Ground-state bootstrap of two coupled Kerr oscillators

Bosonic modes a and b have, with no cut-off on the number of quanta,
  H = a†²a² − a†a + b†²b² − b†b − 0.5(a†b† + ab).
Bound its lowest eigenvalue E₀ on both sides.

Bounds, including derived ones, are rounded outwards (lower ones down, upper ones up). Widths and growth factors come from the printed numbers, and keep two significant digits.

H conserves a†a − b†b. Means are taken in a ground state, averaged over all phase rotations that fix H, (a, b) → (b, a) and complex conjugation, so they are real. The equations of motion are
  [a, H] = 2a†a² − a − 0.5b†
  [b, H] = 2b†b² − 0.5a† − b
Stationarity, ⟨[O, H]⟩ = 0, gives
  O = ab: 2⟨a†a²b⟩ + 2⟨b†ab²⟩ − 0.5⟨a†a⟩ − 2⟨ab⟩ − 0.5⟨b†b⟩ − 0.5 = 0
No operator lowers the ground energy, so ⟨O†[H, O]⟩ ≥ 0:
  O = a: −2⟨a†²a²⟩ + ⟨a†a⟩ + 0.5⟨ab⟩ ≥ 0
  O = a†: 2⟨a†²a²⟩ + 3⟨a†a⟩ − 0.5⟨ab⟩ − 1 ≥ 0
  O = a†a: 0.5⟨ab⟩ ≥ 0
  O = a†b: 2⟨a†²b†a²b⟩ − 2⟨a†b†²ab²⟩ + 0.5⟨a†a²b⟩ + 4⟨a†b†ab⟩ − 0.5⟨b†ab²⟩ − 2⟨b†²b²⟩ + ⟨ab⟩ ≥ 0

For a short certificate, H equals −2.6 + Σ v†Gv, where the positive pivots of G's Gaussian elimination show that it is a sum of squares:
  v = (ab, b†b, a†a, a†b†, 1), G = [0.104, 0.2113, 0.1645, −0.0495, −0.502; 0.2113, 0.733, −0.10445, −0.0713, −0.91895; 0.1645, −0.10445, 0.99031, −0.138, −1.029635; −0.0495, −0.0713, −0.138, 0.0302, 0.2643; −0.502, −0.91895, −1.029635, 0.2643, 2.55042], pivots ≈ 0.10, 0.30, 0.096, 6.7×10⁻⁴, 0.0098
    v†Gv = 0.99031a†²a² + 0.0265(a†²b†a + a†a²b) − 0.0495(a†²b†² + a²b²) − 0.0747a†b†ab + 0.14(a†b†²b + b†ab²) + 0.733b†²b² − 1.03876a†a − 0.447(a†b† + ab) − 1.0747b†b + 2.58062
  v = (b², a†b, a†²), G = [0.267, −0.14, 0.0495; −0.14, 0.0747, −0.0265; 0.0495, −0.0265, 0.00969], pivots ≈ 0.27, 0.0013, 2.8×10⁻⁴
    v†Gv = 0.00969a†²a² − 0.0265(a†²b†a + a†a²b) + 0.0495(a†²b†² + a²b²) + 0.0747a†b†ab − 0.14(a†b†²b + b†ab²) + 0.267b†²b² + 0.03876a†a − 0.053(a†b† + ab) + 0.0747b†b + 0.01938
So E₀ ≥ −2.6.

By themselves, squares O†O with O above degree 2 add nothing, since their leading terms can't cancel. They count in the rows that impose both ⟨O†O⟩ ≥ 0 and ⟨O†[H, O]⟩ ≥ 0. The table has the least and greatest ⟨H⟩ that the constraints allow, for all O up to a degree, from exactly checked semidefinite duals. The width between them is relative to 1.41, the best upper bound's gain over the best coherent state, whose energy is about −1.125.

constraints | free moments | lower | upper | width | seconds
squares only | 6 | −2.573 | none | — | 0.02
both, degree 2 | 8 | −2.571 | −0.72 | 1.3 | 0.04
both, degree 3 | 13 | −2.557 | −1.93 | 0.44 | 0.08
both, degree 4 | 19 | −2.53921375 | −2.53882 | 2.8×10⁻⁴ | 0.2
both, degree 5 | 26 | −2.53921357 | −2.53921356 | 7.1×10⁻⁹ | 0.7

A trial state with 30 oscillator states a mode gives E₀ ≤ −2.53921356. With constraints left out at degree 4, each bound's distance from the opposite end of the best interval, [−2.53921357, −2.53921356], grows by the factor in brackets:

restriction | lower | upper
O above degree 2 only annihilates | −2.558 (×99000) | −1.21 (×3400)
O above degree 2 has at most one creation operator | −2.5490 (×52000) | −2.07 (×1200)
no O above degree 2 mixes modes | −2.5458 (×35000) | −1.35 (×3000)
⟨O†[H, O]⟩ ≥ 0 only to degree 3, stationarity kept | −2.53921375 (×1.0) | −2.53882 (×1.0)
⟨O†O⟩ only to degree 3 | −2.555 (×83000) | −2.25 (×730)

With ⟨H⟩ at most the trial state's energy, the constraints bound other means, beside uncertified values.

mean of | certified at degree 4 | an optimum with squares only
a†a | [1.13582, 1.13583] | 1.19
a†²a² | [0.34477, 0.34478] | 0.40
a†b† + ab | [1.91421, 1.91422] | 1.97
a†b†ab | [1.48059, 1.48060] | 1.59

The best coherent state, rounded to a = 0.9 and b = 0.9, gives E₀ ≤ −1.117. On the Fock states |0, 0⟩, |1, 1⟩, |2, 2⟩, |3, 3⟩,
  H = [0, −0.5, 0, 0; −0.5, −2, −1, 0; 0, −1, 0, −1.5; 0, 0, −1.5, 6],
and the vector (0.2, 1, 0.44, 0.08) gives E₀ ≤ −2.5380. The ratio ⟨a†²a²⟩/⟨a†a⟩² is in [0.2672, 0.2673], so the number distribution is narrower than Poisson's. The covariance of a†a and b†b is positive, in [0.19048, 0.19052].